Casimir bounds for V₆Cr₃ as a polyhedron of 4 triangles and 5 quadrilaterals

Sites 1, 2, 8 are Cr³⁺ (s = 3/2); sites 3…7, 9 are V⁴⁺ (s = 1/2). H = Σ J Sᵢ·Sⱼ over 16 bonds (model values, cm⁻¹):
J = 120 on 3–4, 3–6, 4–5, 5–6, 5–9, 6–7, 7–9
J = 30 on 1–4, 2–3
J = 20 on 1–2, 1–8, 2–8, 3–8, 4–8, 7–8, 8–9
Bound E₀, the lowest of its 4096 energies, by splitting H into solvable pieces.

Bounds are rounded outwards (lower ones down, upper ones up). Gaps, the slack and its shares come from the printed numbers.

If H is a sum of pieces, E₀ is at least the sum of their lowest eigenvalues. S(A) sums the spins on the sites A, so S(A)² = Σ s(s+1) + 2Σ Sᵢ·Sⱼ. Two such spins of sizes a and b, coupled to c (written a ⊗ b → c), have S(A)·S(B) = [c(c+1) − a(a+1) − b(b+1)]/2. Images are under (1 2)(3 4)(5 6)(7 9).

Minimizing each bond, E₀ ≥ −3×20×(3/2)×(3/2 + 1) − 2×30×(1/2)×(3/2 + 1) − 7×120×(1/2)×(1/2 + 1) − 4×20×(1/2)×(3/2 + 1) = −1030. That would need S₈·S(1,2,3,4,7,9) = −2×3.75 − 4×1.25 = −12.5, below its minimum −9.

A star is a site with some of its neighbours. A linear program shares the couplings among stars:
  20 S₃·S(2,4,6,8) ≥ −20×(1/2)×(4 + 1) = −50; likewise S₄·S(1,3,5,8)
  10 S₈·S(1,2,7,9) ≥ −10×(3/2)×(4 + 1) = −75
  10 S₁·S(2,4,8) ≥ −10×(3/2)×(7/2 + 1) = −67.5; likewise S₂·S(1,3,8)
  60 S₅·S(4,6,9) ≥ −60×(1/2)×(3/2 + 1) = −75; likewise S₆·S(3,5,7)
  10 S₇·S(6,8,9) ≥ −10×(1/2)×(5/2 + 1) = −17.5; likewise S₉·S(5,7,8)
  40 S₃·S(4,6) ≥ −40×(1/2)×(1 + 1) = −40; likewise S₄·S(3,5)
  50 S₇·S(6,9) ≥ −50×(1/2)×(1 + 1) = −50; likewise S₉·S(5,7)
Pairs in several pieces get their full J: 2×10 = 20 on 1–2, 1–8, 7–8; 20 + 10 = 30 on 1–4; 2×40 + 2×20 = 120 on 3–4; 60 + 40 + 20 = 120 on 3–6; 2×60 = 120 on 5–6; 60 + 50 + 10 = 120 on 5–9; 2×50 + 2×10 = 120 on 7–9 (and pairs equivalent by symmetry). So E₀ ≥ −2×50 − 75 − 2×67.5 − 2×75 − 2×17.5 − 2×40 − 2×50 = −675. No weights do better: ⟨Sᵢ·Sⱼ⟩ = −3 on 1–2, 1–8, 2–8; −0.75 on 1–4, 2–3, 3–4, 3–8, 4–8, 5–9, 6–7, 7–8, 8–9; −0.25 on 3–6, 4–5, 5–6, 7–9 obeys all such inequalities at this energy. But it makes S(1,2,8)² = 11.25 + 2×(−3×3) = −6.75, below its minimum 0.75.

Adding triangles:
  20 S₃·S(2,4,6,8) ≥ −20×(1/2)×(4 + 1) = −50; likewise S₄·S(1,3,5,8)
  10 S₃·S(2,4,6) ≥ −10×(1/2)×(5/2 + 1) = −17.5; likewise S₄·S(1,3,5)
  60 S₅·S(4,6,9) ≥ −60×(1/2)×(3/2 + 1) = −75; likewise S₆·S(3,5,7)
  20 S₇·S(6,8,9) ≥ −20×(1/2)×(5/2 + 1) = −35; likewise S₉·S(5,7,8)
  10 S(1,2,8)² ≥ 10×(1/2)×(3/2) = 7.5
  30 S₃·S(4,6) ≥ −30×(1/2)×(1 + 1) = −30; likewise S₄·S(3,5)
  40 S₇·S(6,9) ≥ −40×(1/2)×(1 + 1) = −40; likewise S₉·S(5,7)
Pairs in several pieces get their full J: 20 + 10 = 30 on 1–4; 2×30 + 2×20 + 2×10 = 120 on 3–4; 60 + 30 + 20 + 10 = 120 on 3–6; 2×60 = 120 on 5–6; 60 + 40 + 20 = 120 on 5–9; 2×40 + 2×20 = 120 on 7–9 (and pairs equivalent by symmetry). Subtract the squares' s(s+1) terms, 30×3.75 = 112.5. So E₀ ≥ −2×50 − 2×17.5 − 2×75 − 2×35 + 7.5 − 2×30 − 2×40 − 112.5 = −600. Bicliques such as S(1,3)·S(2,4,8) gain nothing.

Any state's mean energy bounds E₀ from above. A collinear state with 2, 4, 6, 9 down frustrates 1–8, 3–8, 7–8 and gives −2×45 − 7×30 − 2×22.5 − 2×15 + 2×15 + 45 = −300. In a coupled state Sᵢ acts as gᵢS(A) (projection theorem), with g = 1 at first. Joining A to B adds the energy K times the product S(A)·S(B), where K = Σ J gᵢgⱼ over the bonds between them:
  Align S(4,6) to 1: g = 1/2.
  Align S(5,7) to 1: g = 1/2.
  S₁ with S₂, 3/2 ⊗ 3/2 → 1: product (2 − 3.75 − 3.75)/2 = −2.75, K = 20, energy −55; g scales by 1/2 and 1/2.
  S(5,7) with S₉, 1 ⊗ 1/2 → 1/2: product (0.75 − 2 − 0.75)/2 = −1, K = 2×120×(1/2) = 120, energy −120; g scales by (2 − 1)/0.75 = 4/3 and −1/3.
  S₃ with S(5,7,9), 1/2 ⊗ 1/2 → 1: product (2 − 0.75 − 0.75)/2 = 0.25, K = 0, energy 0; g scales by 1/2 and 1/2.
  S(1,2) with S₈, 1 ⊗ 3/2 → 1/2: product (0.75 − 2 − 3.75)/2 = −2.5, K = 2×20×(1/2) = 20, energy −50.
  S(3,5,7,9) with S(4,6), 1 ⊗ 1 → 0: product (0 − 2 − 2)/2 = −2, K = 2×120×(1/2)×(1/2) + 3×120×(1/3)×(1/2) = 120, energy −240.
So E₀ ≤ −55 − 120 − 50 − 240 = −465, with S = 1/2 carried by S(1,2,8).

method | certified E₀ | relative gap to −500.34
16 bonds | ≥ −1030.00 | 106%
+ 103 stars | ≥ −675.00 | 35%
+ 5 triangles | ≥ −600.00 | 20%
+ 11 bicliques | ≥ −600.00 | 20%
+ mixtures of S(A)², S(B)², S(A)·S(B) (0.2 s) | ≥ −548.28 | 9.6%
SDP, ⟨O†O⟩ ≥ 0 for O linear in the spins (20 moments, <0.1 s) | ≥ −839.16 | 68%
SDP, O quadratic (264 moments, 0.1 s) | ≥ −508.41 | 1.6%
collinear | ≤ −300.00 | 40%
coupled | ≤ −465.00 | 7.1%
diagonalization (blocks ≤ 168, <0.1 s) | −500.35 to −500.34 | 0

Uncertified ⟨Sᵢ·Sⱼ⟩, averaged over images, in the ground state (coupled state in brackets): −2.68 (−2.75) on 1–2, −0.60 (0.00) on 1–4, −1.21 (−1.25) on 1–8, −0.49 (−0.50) on 3–4, −0.36 (−0.42) on 3–6, −0.03 (0.00) on 3–8, −0.41 (−0.33) on 5–6, −0.41 (−0.42) on 5–9, −0.05 (0.00) on 7–8, −0.54 (−0.50) on 7–9. The last split's slack, −500.34 + 600 = 99.66, divides among its pieces by how far their means in that state (from unrounded correlations) exceed their minima:
piece | mean | minimum | share with images
20 S₃·S(2,4,6,8) | −29.6 | −50 | 41%
20 S₇·S(6,8,9) | −20 | −35 | 30%
30 S₃·S(4,6) | −25.6 | −30 | 9%
60 S₅·S(4,6,9) | −71.4 | −75 | 7%
10 S₃·S(2,4,6) | −14.5 | −17.5 | 6%
40 S₇·S(6,9) | −38.1 | −40 | 4%
10 S(1,2,8)² | 10.5 | 7.5 | 3%

Diagonalization finds S = 1/2 for the ground state. It puts other total spins, led by 3/2, above −472.91, so at least 27.43 cm⁻¹ higher.